BHe⁶⁺ at a bond length of 1, lowest δ state: bounding the mean of (2z² − x² − y²)/2 from both sides by a moment bootstrap

An electron moves around two fixed nuclei on the z axis: A, of charge 5, at z = −0.5, and B, of charge 2, at z = 0.5. The boron nucleus is A, not B. The electron's distances are a from A and b from B. E is the lowest level with angular momentum 2 about the z axis. In atomic units, without the constant Coulomb energy between A and B,
  H = −∇²/2 + V, with V = −5/a − 2/b.
Take it as known from a trial state that E ≤ −2.49174. The trial state's other means are not bounds, however. The task is to bound the mean of (2z² − x² − y²)/2 in the exact state, without a basis set.

Use the prolate spheroidal coordinates λ = a + b and μ = a − b, and let p = λ² − μ², so that λ ≥ 1, −1 ≤ μ ≤ 1 and V = 6μ/p − 14λ/p. The lowest state is unique and has no nodes beyond those that its symmetry forces, so it is χ times a function of λ and μ, where χ = (x + iy)². As ∇²χ = 0, ∇²(χf) = χΔf, where Δf = ∇²f + 2∇χ·∇f/χ. Then
  |∇λ|² = 4(λ² − 1)/p, |∇μ|² = 4(1 − μ²)/p, ∇λ·∇μ = 0, Δλ = 24λ/p, Δμ = −24μ/p.
The quantity to bound is the mean of O = 1/8 − λ²/8 − μ²/8 + 3λ²μ²/8. In the trial state, which comes from a large variational calculation, this mean is about −0.79 (computed).

Let ψ be the lowest state, ⟨X⟩ the mean of X with weight |ψ|², and g = ∇ ln(ψ/χ). For any function f, ⟨f(H − E)⟩ = 0, which after integrating by parts reads
  ⟨f|g|²/2 + f(V − E) − Δf/4⟩ = 0.
For any vector field Y, integrating by parts gives
  ⟨Y·g + div Y/2⟩ = 0,
where div includes the weight |χ|², so that div(h∇v) = ∇h·∇v + hΔv. Here Y and ∇f must stay bounded near the charges, have no jumps, and grow at most like a power, so that no boundary term is left. The bootstrap keeps a few of these identities, forgets that they come from a wave function, and allows any probability distribution of the configuration and of g that satisfies them. The bound is the most extreme mean of any allowed distribution. An identity that this distribution already satisfies can't improve it alone. One that it violates may not either, if other distributions tie with it. To prove a bound, add the identities with multipliers, so that f and Y become sums. Completing the square in g gives
  ⟨f(V − E) − Δf/4 + div Y/2 − |Y|²/(2f)⟩ ≤ 0, provided that f ≥ 0.
As f ≥ 0, this stays true with E raised to −2.49174. Call the function in these brackets U. Then if O + U ≥ C everywhere, ⟨O⟩ ≥ C, and if O − U ≤ C everywhere, ⟨O⟩ ≤ C. “Proved” means that this was verified rigorously for all configurations by Bernstein subdivision. Proved bounds are rounded outwards. Limits are for ε → 0⁺, and a vanishing probability can still add to a mean that is large there. The distributions are rounded, so they meet even the kept identities only to within about 3% of their terms.

Each round scans a list of 26 simple identities for single additions, taking each f with its matching Y. It also looks for groups, by adding all the identities up to some degree and, if they gain, dropping the least useful in turn. It sets aside additions that gain too little, are numerically doubtful, or would bring more than 6 new identities or 14 in all. Of the rest it keeps the one with the largest estimate of ln(old gap/new gap)/(n + 1), even if another has a better bound. Here n is the number of identities added, and the gap is to the trial state's mean of O. Any other additions shown are picked afterwards, and only if their bounds are worse and don't nearly tie. The tests on the distributions also come afterwards, and play no part in the choice.

First the lower bound. Start with (1) and (2):
  (1) f = 1: ⟨|g|²⟩/2 + 6⟨μ/p⟩ − 14⟨λ/p⟩ − E = 0.
  (2) Y = ∇λ: ⟨∇λ·g⟩ + 12⟨λ/p⟩ = 0.
No bound is found with these alone, so the search first adds (3) and (4):
  (3) f = λ²: ⟨λ²|g|²⟩/2 + 2⟨1/p⟩ − 14⟨λ²/p⟩ − 14⟨λ³/p⟩ + 6⟨λ²μ/p⟩ − E⟨λ²⟩ = 0.
  (4) Y = λ²∇λ: ⟨λ²∇λ·g⟩ + 16⟨λ³/p⟩ − 4⟨λ/p⟩ = 0.
With f = 0.163λ² − 0.12 and Y = (0.2 + 0.15λ²)∇λ, ⟨O⟩ ≥ −1.74 is proved.

Round 1. Some of the candidate identities:
  (5) Y = μ∇λ: ⟨μ∇λ·g⟩ + 12⟨λμ/p⟩ = 0.
  (6) Y = ∇μ: ⟨∇μ·g⟩ − 12⟨μ/p⟩ = 0.
  (7) Y = μ∇μ: ⟨μ∇μ·g⟩ + 2⟨1/p⟩ − 14⟨μ²/p⟩ = 0.
  (8) f = λ: ⟨λ|g|²⟩/2 − 6⟨λ/p⟩ − 14⟨λ²/p⟩ + 6⟨λμ/p⟩ − E⟨λ⟩ = 0.
  (9) Y = μ²∇μ: ⟨μ²∇μ·g⟩ + 4⟨μ/p⟩ − 16⟨μ³/p⟩ = 0.
  (10) f = μ²: ⟨μ²|g|²⟩/2 − 2⟨1/p⟩ + 14⟨μ²/p⟩ − 14⟨λμ²/p⟩ + 6⟨μ³/p⟩ − E⟨μ²⟩ = 0.
Adding identities to those kept so far would give (computed):
  (5): ⟨O⟩ ≥ −1.66
  (6), (7), (8), (9) and (10): ⟨O⟩ ≥ −1.08
  (6): ⟨O⟩ ≥ −1.64
Keep (6), (7), (8), (9) and (10). Leaving one of them out would give, for example (computed):
  (6), (7), (8) and (9) alone: ⟨O⟩ ≥ −1.45
  (6), (7), (8) and (10) alone: ⟨O⟩ ≥ −1.29
With f = 28.14 − 0.8λ + 0.205λ² − 2.4μ² and Y = (28.09 + 0.12λ²)∇λ + (13.9 − 4μ − 1.3μ²)∇μ, ⟨O⟩ ≥ −1.1 is proved.
The allowed distribution with the smallest ⟨O⟩ is about this one (computed), which no wave function has:
  probability 0.433 at λ = 4.86, μ = −0.09 (2.4 from A), with g = −1.06∇λ − 0.49∇μ
  probability 0.43 at λ = 2.33, μ = −0.14 (1.1 from A), with g = −1.05∇λ − 0.528∇μ
  probability 0.098 at λ = 3.24, μ = −1 (on the axis, 1.1 from A), with g = −1.16∇λ − 0.656∇μ
  probability 0.039 at λ = 2.7, μ = 1 (on the axis, 0.85 from B), with g = −1.16∇λ − 0.34∇μ

Round 2. Some of the candidate identities, tested on this distribution with E = −2.49174:
  (11) Y = μ²∇λ: ⟨μ²∇λ·g⟩ + 12⟨λμ²/p⟩ = 0.
    Here the left side is −0.679 + 0.654 ≈ −0.025.
  (12) Y = λμ∇μ: ⟨λμ∇μ·g⟩ + 2⟨λ/p⟩ − 14⟨λμ²/p⟩ = 0.
    Here the left side is 0.069 + 0.649 − 0.763 ≈ −0.045.
  (13) Y = μ³∇λ: ⟨μ³∇λ·g⟩ + 12⟨λμ³/p⟩ = 0.
    Here the left side is 0.279 − 0.207 ≈ 0.072.
  (14) Y = λμ²∇λ: ⟨λμ²∇λ·g⟩ + 14⟨λ²μ²/p⟩ − 2⟨μ²/p⟩ = 0.
    Here the left side is −2.10 + 2.32 − 0.04 ≈ 0.18.
  (15) f = λμ: ⟨λμ|g|²⟩/2 + 6⟨λμ²/p⟩ − 14⟨λ²μ/p⟩ − E⟨λμ⟩ = 0.
    Here the left side is −1.25 + 0.33 + 2.28 − 1.35 ≈ 0.01.
  (16) Y = λμ∇λ: ⟨λμ∇λ·g⟩ + 14⟨λ²μ/p⟩ − 2⟨μ/p⟩ = 0.
    Here the left side is 2.24 − 2.28 + 0.03 ≈ −0.01.
  (5) as above.
    Here the left side is 0.639 − 0.608 ≈ 0.031.
  (17) Y = λ∇λ: ⟨λ∇λ·g⟩ + 14⟨λ²/p⟩ − 2⟨1/p⟩ = 0.
    Here the left side is −14.0 + 14.3 − 0.2 ≈ 0.1.
  (18) Y = λ²∇μ: ⟨λ²∇μ·g⟩ − 12⟨λ²μ/p⟩ = 0.
    Here the left side is −1.74 + 1.95 ≈ 0.21.
Adding identities to those kept so far would give (computed):
  (11), (12), (13) and (14): ⟨O⟩ ≥ −0.911
  (15) and (16): no gain (meaning under about 1% of what is left to gain)
  (5): no gain
  (17): ⟨O⟩ ≥ −1.067
  (18): ⟨O⟩ ≥ −1.078
Keep (11), (12), (13) and (14). Leaving one of them out would give, for example (computed):
  (11), (12) and (13) alone: ⟨O⟩ ≥ −1.040
  (11), (12) and (14) alone: ⟨O⟩ ≥ −0.941
With f = 12.648 − 0.16λ + 0.196λ² − 1.25μ² and Y = (13.51 + 0.18λ² − 4μ² + 1.1λμ² + 0.3μ³)∇λ + (6.8 − 8.1μ + 2.7λμ − 0.5μ²)∇μ, ⟨O⟩ ≥ −0.916 is proved.
One more round was tried, but did not end in a better proved bound.

Now the upper bound. Start with (1) and (2).
No bound is found with these alone, so the search first adds (3) and (4).
With f = 0.24λ² − 0.22 and Y = (0.09 + 0.2λ²)∇λ, ⟨O⟩ ≤ 6 is proved.
The allowed distribution with the largest ⟨O⟩ is about this one (computed), which no wave function has:
  probability 0.989 at λ = 4.86, μ = −1 (on the axis, 1.9 from A), with g = −0.883∇λ
  probability 0.011 at λ = 1.06, μ = −1 (on the axis, 0.030 from A), with g = −6.34∇λ

Round 1. Some of the candidate identities, tested on this distribution with E = −2.49174:
  (7) as above.
    Here the left side is 0 + 0.27 − 1.86 ≈ −1.59.
  (19) f = μ: ⟨μ|g|²⟩/2 + 6⟨μ/p⟩ − 14⟨λμ/p⟩ + 6⟨μ²/p⟩ − E⟨μ⟩ = 0.
    Here the left side is −2.43 − 0.80 + 4.30 + 0.80 − 2.49 ≈ −0.62.
  (5) as above.
    Here the left side is 3.77 − 3.68 ≈ 0.09.
  (6) as above.
    Here the left side is 0 + 1.59 ≈ 1.59.
  (12) as above.
    Here the left side is 0 + 0.61 − 4.30 ≈ −3.69.
  (11) as above.
    Here the left side is −3.77 + 3.68 ≈ −0.09.
Adding identities to those kept so far would give (computed):
  (7): ⟨O⟩ ≤ 3.5
  (5) and (19): no gain
  (6): no gain
  (12): ⟨O⟩ ≤ 2.4
  (11): no gain
Keep (12). With f = 0.8 + 0.26λ² and Y = (2 + 0.2λ²)∇λ − 2λμ∇μ, ⟨O⟩ ≤ 2.5 is proved.
The allowed distribution with the largest ⟨O⟩ is about this one (computed), which no wave function has:
  probability 0.75 at λ = 2.49, μ = −0.25 (1.1 from A), with g = −1.34∇λ − 0.516∇μ
  probability 0.25 at λ = 6.56, μ = −1 (on the axis, 2.8 from A), with g = −0.885∇λ − 1.09∇μ

Round 2. Some of the candidate identities, tested on this distribution with E = −2.49174:
  (8) as above.
    Here the left side is 8.4 − 2.1 − 14.2 − 0.7 + 8.7 ≈ 0.1.
  (17) as above.
    Here the left side is −14.3 + 14.2 − 0.3 ≈ −0.4.
  (6) as above.
    Here the left side is −0.236 + 0.438 ≈ 0.202.
  (19) as above.
    Here the left side is −0.98 − 0.22 + 1.61 + 0.08 − 1.09 ≈ −0.60.
  (5) as above.
    Here the left side is 1.74 − 1.38 ≈ 0.36.
Adding identities to those kept so far would give (computed):
  (8) and (17): ⟨O⟩ ≤ 1.7
  (6) and (8): ⟨O⟩ ≤ 1.0
  (5) and (19): ⟨O⟩ ≤ 1.7
Keep (6) and (8). Leaving one of them out would give, for example (computed):
  (6) alone: ⟨O⟩ ≤ 1.5
  (8) alone: ⟨O⟩ ≤ 1.9
With f = 25.55 − 1.8λ + 0.264λ² and Y = (24.4 − 0.01λ²)∇λ + (12 − 3λμ)∇μ, ⟨O⟩ ≤ 1.04 is proved.
The allowed distribution with the largest ⟨O⟩ is about this one (computed), which no wave function has:
  probability 0.807 at λ = 3.06, μ = −0.1 (1.5 from A), with g = −1.08∇λ − 0.574∇μ
  probability 0.18 at λ = 6.3, μ = −1 (on the axis, 2.7 from A), with g = −0.972∇λ − 1.25∇μ
  probability 0.007 at λ = 6, μ = 1 (on the axis, 2.5 from B), with g = −0.991∇λ + 0.25∇μ
  probability 0.006 at λ = 1, μ = −0.8 (between A and B, 0.10 from A), with g = −1.02∇λ − 0.6∇μ
  probability 0.016ε at λ = 1 + ε, μ = 1 (at B), with g = −1.02∇λ − 0.375∇μ

Round 3. Some of the candidate identities, tested on this distribution with E = −2.49174:
  (11) as above.
    Here the left side is −0.759 + 0.622 ≈ −0.137.
  (17) as above.
    Here the left side is −14.1 + 14.3 − 0.2 ≈ 0.0.
  (19) as above.
    Here the left side is −0.504 − 0.110 + 0.838 + 0.146 − 0.644 ≈ −0.274.
  (5) as above.
    Here the left side is 0.984 − 0.718 ≈ 0.266.
  (20) Y = λ∇μ: ⟨λ∇μ·g⟩ − 12⟨λμ/p⟩ = 0.
    Here the left side is −0.614 + 0.718 ≈ 0.104.
  (7) as above.
    Here the left side is 0.031 + 0.232 − 0.341 ≈ −0.078.
Adding identities to those kept so far would give (computed):
  (11): ⟨O⟩ ≤ 0.92
  (17): no gain
  (5) and (19): ⟨O⟩ ≤ 0.96
  (20): no gain
  (7) and (11): ⟨O⟩ ≤ 0.05
Keep (7) and (11). With f = 50.59 − 1.8λ + 0.28λ² and Y = (51.5 + 0.1λ² − 5μ²)∇λ + (25 − 15μ + 1.5λμ)∇μ, ⟨O⟩ ≤ 0.09 is proved.
The allowed distribution with the largest ⟨O⟩ is about this one (computed), which no wave function has:
  probability 0.674 at λ = 3.66, μ = −0.13 (1.8 from A), with g = −1.1∇λ − 0.549∇μ
  probability 0.19 at λ = 1.93, μ = −0.38 (0.78 from A), with g = −1.06∇λ − 0.615∇μ
  probability 0.079 at λ = 7, μ = −1 (on the axis, 3.0 from A), with g = −0.994∇λ − 0.57∇μ
  probability 0.057 at λ = 2.55, μ = 1 (on the axis, 0.78 from B), with g = −0.986∇λ − 0.29∇μ

Round 4. Some of the candidate identities, tested on this distribution with E = −2.49174:
  (20) as above.
    Here the left side is −0.614 + 0.576 ≈ −0.038.
  (17) as above.
    Here the left side is −14.0 + 14.3 − 0.2 ≈ 0.1.
  (10) as above.
    Here the left side is 0.345 − 0.231 + 0.287 − 0.782 + 0.034 + 0.436 ≈ 0.089.
Adding identities to those kept so far would give (computed):
  (20): no gain
  (17): ⟨O⟩ ≤ 0.03
  (10): ⟨O⟩ ≤ −0.17
Keep (10). With f = 73.2 − 2.2λ + 0.46λ² + 3.4μ² and Y = (75.1 + 0.3λ² − 3μ²)∇λ + (37 − 19μ + 3λμ)∇μ, ⟨O⟩ ≤ −0.13 is proved.

Together, −0.916 ≤ ⟨O⟩ ≤ −0.13.